Building Bazley's bound for ¹A₁, ³B₂ and ¹B₂ in Be₂Li⁹⁺ (equilateral triangle, R = 0.5 bohr)

Two electrons move in the continuum around fixed nuclei: Be(1), Be(2) and Li form an equilateral triangle of side R, where R = 0.5. In atomic units Ĥ = h₁ + h₂ + 1/r₁₂, with h = −∇²/2 − 4/r_Be(1) − 4/r_Be(2) − 3/r_Li. Energies omit the nuclear repulsion, 2·12/0.5 + 16/0.5 = 80. The point group is C2v, with Be(1) at (0, 0.25, −0.12), Be(2) at (0, −0.25, −0.12) and Li at (0, 0, 0.31). In each of the sectors ¹A₁ (totally symmetric), ³B₂ (transforming like y) and ¹B₂, the levels are E₀ ≤ E₁ ≤ …, with each multiplet counted once. Which configurations carry the lower bound on E₀?

Bounds are rounded outwards (lower ones down, upper ones up). Gaps and percentages come from the printed numbers.

The states of h below −2.78 are counted by the eigenvalues above 1 of its Birman–Schwinger kernel. Expanding that in 1950 Sturmians, with a bound on the rest, shows that eigenvalue number 31 is at most 0.955, so there are only 30: 13×a₁ + 7×b₂ + 7×b₁ + 3×a₂. Gaussian orbitals |i⟩ approximate those, and 4×a₁ + 2×b₂ + a₂ + 2×b₁ more, marked °, allow for correlation. Bounds on their residuals prove h ≥ Σ eᵢ|i⟩⟨i| − 2.78(1 − P), where P projects on all 39. These are the main ones used below, with their radius about the centre of charge, their mean inverse distance from each kind of centre (which shows where they sit) and their e:

orbital | √⟨r²⟩ | ⟨1/r_Be(1)⟩ | ⟨1/r_Li⟩ | e
1a₁ | 0.370 | 3.32 | 2.67 | −24.598
1b₂ | 0.506 | 3.15 | 1.84 | −15.969
2a₁ | 0.553 | 2.07 | 3.25 | −14.393
3a₁ | 0.95 | 1.41 | 1.29 | −9.231
4a₁ | 0.96 | 1.38 | 1.35 | −7.250
2b₂ | 1.0 | 1.34 | 1.33 | −7.227
3b₂ | 1.2 | 1.18 | 0.97 | −6.535
7a₁ | 1.8 | 0.77 | 0.73 | −4.786
7b₂ | 2.3 | 0.66 | 0.57 | −3.669
13a₁ | 3.0 | 0.48 | 0.46 | −2.919
9b₂° | 1.1 | 2.93 | 1.57 | −0.771
17a₁° | 1.3 | 2.22 | 1.62 | 0.102

Without repulsion a configuration has its bare energy, the sum of its e. A state with an electron outside P is only known to lie above −24.598 − 2.78 = −27.378, a ceiling on every bound from these orbitals. Bazley's projection restores part of the repulsion: by Cauchy–Schwarz, 1/r₁₂ is at least the operator that is (Q r₁₂ Q)⁻¹ on a set Q of configurations and 0 elsewhere, so that replacement lowers every level. A bound is set either by an eigenvalue of the matrix inside Q or by something left outside. Q starts from the lowest configuration. Each later step adds the lowest one outside if that holds the bound down, and otherwise the one that gains most at that step. The first few give a certificate: with their bare energies D on a diagonal and a rounded matrix M ≥ Q r₁₂ Q, completing squares in D + M⁻¹ − x leaves as many negative ones as there are eigenvalues below x. That is done with the exact M⁻¹ and shown rounded, without terms under 0.0005, and rounding M and x can leave it a little below the table's row for the same configurations. The conclusions use each table's last row, and not these short certificates.

¹A₁ has 17·18/2 (a₁⊗a₁) + 9·10/2 (b₂⊗b₂) + 9·10/2 (b₁⊗b₁) + 4·5/2 (a₂⊗a₂) = 253 configurations. From above, 256 correlated Gaussians give −46.5566, which leaves 2.6394 to recover from bare (1a₁)².

added to Q | its bare energy | bound set by | E₀ ≥ | recovered
(1a₁)² | −24.598 − 24.598 = −49.196 | Q's matrix | −47.101 | 79.4%
1a₁ 3a₁ | −24.598 − 9.231 = −33.829 | Q's matrix | −47.035 | 81.9%
(1b₂)² | −15.969 − 15.969 = −31.938 | Q's matrix | −46.980 | 84.0%
(2a₁)² | −14.393 − 14.393 = −28.786 | Q's matrix | −46.950 | 85.1%
1a₁ 17a₁° | −24.598 + 0.102 = −24.496 | Q's matrix | −46.924 | 86.1%
1a₁ 7a₁ | −24.598 − 4.786 = −29.384 | Q's matrix | −46.899 | 87.0%
1a₁ 13a₁ | −24.598 − 2.919 = −27.517 | Q's matrix | −46.871 | 88.1%
all 253 |  | Q's matrix | −46.713 | 94.1%

For the first three, with x = −46.984:

rows of M | rows of M⁻¹, to four decimals | diagonal of D + M⁻¹ − x
0.478  −0.122  −0.097 | 2.2236  0.2673  0.3122 | 0.0116
−0.122  0.940  0.064 | 0.2673  1.1033  −0.0703 | 14.2583
−0.097  0.064  0.636 | 0.3122  −0.0703  1.6270 | 16.6730

The quadratic form is about 16.673(v₃ + 0.019v₁ − 0.004v₂)² + 14.258(v₂ + 0.019v₁)² + 0.0007v₁². Outside Q nothing is below 1a₁ 2a₁ at −38.991, so E₀ ≥ −46.984, against the table's −46.980.

³B₂ has 17·9 (a₁⊗b₂) + 9·4 (b₁⊗a₂) = 189 configurations. From above, 256 correlated Gaussians give −38.8596, which leaves 1.7074 to recover from bare 1a₁ 1b₂.

added to Q | its bare energy | bound set by | E₀ ≥ | recovered
1a₁ 1b₂ | −24.598 − 15.969 = −40.567 | Q's matrix | −39.069 | 87.7%
1b₂ 3a₁ | −15.969 − 9.231 = −25.200 | Q's matrix | −39.040 | 89.4%
1a₁ 3b₂ | −24.598 − 6.535 = −31.133 | Q's matrix | −39.028 | 90.1%
1a₁ 9b₂° | −24.598 − 0.771 = −25.369 | Q's matrix | −39.015 | 90.9%
1a₁ 7b₂ | −24.598 − 3.669 = −28.267 | Q's matrix | −39.005 | 91.5%
1b₂ 17a₁° | −15.969 + 0.102 = −15.867 | Q's matrix | −38.996 | 92.0%
1b₂ 7a₁ | −15.969 − 4.786 = −20.755 | Q's matrix | −38.988 | 92.5%
all 189 |  | Q's matrix | −38.900 | 97.6%

For the first three, with x = −39.03:

rows of M | rows of M⁻¹, to four decimals | diagonal of D + M⁻¹ − x
0.668  −0.118  −0.089 | 1.5407  0.1684  0.1047 | 0.0037
−0.118  1.029  0.081 | 0.1684  0.9955  −0.0557 | 14.8255
−0.089  0.081  1.179 | 0.1047  −0.0557  0.8599 | 8.7569

The quadratic form is about 14.826(v₂ + 0.011v₁ − 0.004v₃)² + 8.757(v₃ + 0.012v₁)² + 0.0005v₁². Outside Q nothing is below 1a₁ 2b₂ at −31.825, so E₀ ≥ −39.03, against the table's −39.028.

¹B₂ has 17·9 (a₁⊗b₂) + 9·4 (b₁⊗a₂) = 189 configurations. From above, 256 correlated Gaussians give −37.8363, which leaves 2.7307 to recover from bare 1a₁ 1b₂.

added to Q | its bare energy | bound set by | E₀ ≥ | recovered
1a₁ 1b₂ | −24.598 − 15.969 = −40.567 | Q's matrix | −38.453 | 77.4%
1a₁ 3b₂ | −24.598 − 6.535 = −31.133 | Q's matrix | −38.407 | 79.1%
1a₁ 9b₂° | −24.598 − 0.771 = −25.369 | Q's matrix | −38.356 | 81.0%
1a₁ 7b₂ | −24.598 − 3.669 = −28.267 | Q's matrix | −38.315 | 82.5%
1a₁ 2b₂ | −24.598 − 7.227 = −31.825 | Q's matrix | −38.291 | 83.3%
1b₂ 2a₁ | −15.969 − 14.393 = −30.362 | Q's matrix | −38.276 | 83.9%
1b₂ 4a₁ | −15.969 − 7.250 = −23.219 | Q's matrix | −38.261 | 84.4%
all 189 |  | Q's matrix | −38.054 | 92.0%

For the first three, with x = −38.362:

rows of M | rows of M⁻¹, to four decimals | diagonal of D + M⁻¹ − x
0.474  −0.114  −0.085 | 2.2185  0.2550  0.2644 | 0.0135
−0.114  1.172  −0.174 | 0.2550  0.9083  0.2040 | 8.1373
−0.085  −0.174  0.881 | 0.2644  0.2040  1.2009 | 14.1939

The quadratic form is about 14.194(v₃ + 0.019v₁ + 0.014v₂)² + 8.134(v₂ + 0.031v₁)² + 0.0008v₁². Outside Q nothing is below 1a₁ 2b₂ at −31.825, so E₀ ≥ −38.362, against the table's −38.356.

Taking out of the full Q every configuration with an orbital of one symmetry lowers the bounds by:

orbitals | ¹A₁ | ³B₂ | ¹B₂
a₁ | 2.483 (to bare (1a₁)²) | 1.667 (to bare 1a₁ 1b₂) | 2.513 (to bare 1a₁ 1b₂)
b₂ | 0.114 | 1.667 (to bare 1a₁ 1b₂) | 2.513 (to bare 1a₁ 1b₂)
b₁ | 0.038 | 0.008 | 0.032
a₂ | 0.003 | 0.008 | 0.032

The full bounds took 30 s. In the vector that attains each (uncertified), the slack comes from the projected repulsion and from replacing h by e. Those two parts reach from the unrounded bound up to that vector's own true energy, and so need not add up to the gap to the Gaussians' upper bound. That gap is also given relative to the ionization energy (the ion's ground energy, from a separate trial function, less this level's upper bound: −24.591 + 46.556 = 21.965 for ¹A₁, −24.591 + 38.859 = 14.268 for ³B₂, −24.591 + 37.836 = 13.245 for ¹B₂).

sector | leading weights | true − projected repulsion | ⟨h₁ + h₂⟩ − bare | gap
¹A₁ | (1a₁)² 0.997, 1a₁ 3a₁ 0.0010, (1b₂)² 0.00072 | 2.5812 − 2.4308 = 0.1504 | 0.0157 | 0.1564 (0.71%)
³B₂ | 1a₁ 1b₂ 0.998, 1a₁ 3b₂ 0.00033, 1b₂ 3a₁ 0.00025 | 1.6758 − 1.6487 = 0.0271 | 0.0145 | 0.0404 (0.28%)
¹B₂ | 1a₁ 1b₂ 0.993, 1a₁ 3b₂ 0.0020, 1a₁ 2b₂ 0.0012 | 2.6474 − 2.4354 = 0.2120 | 0.0240 | 0.2177 (1.6%)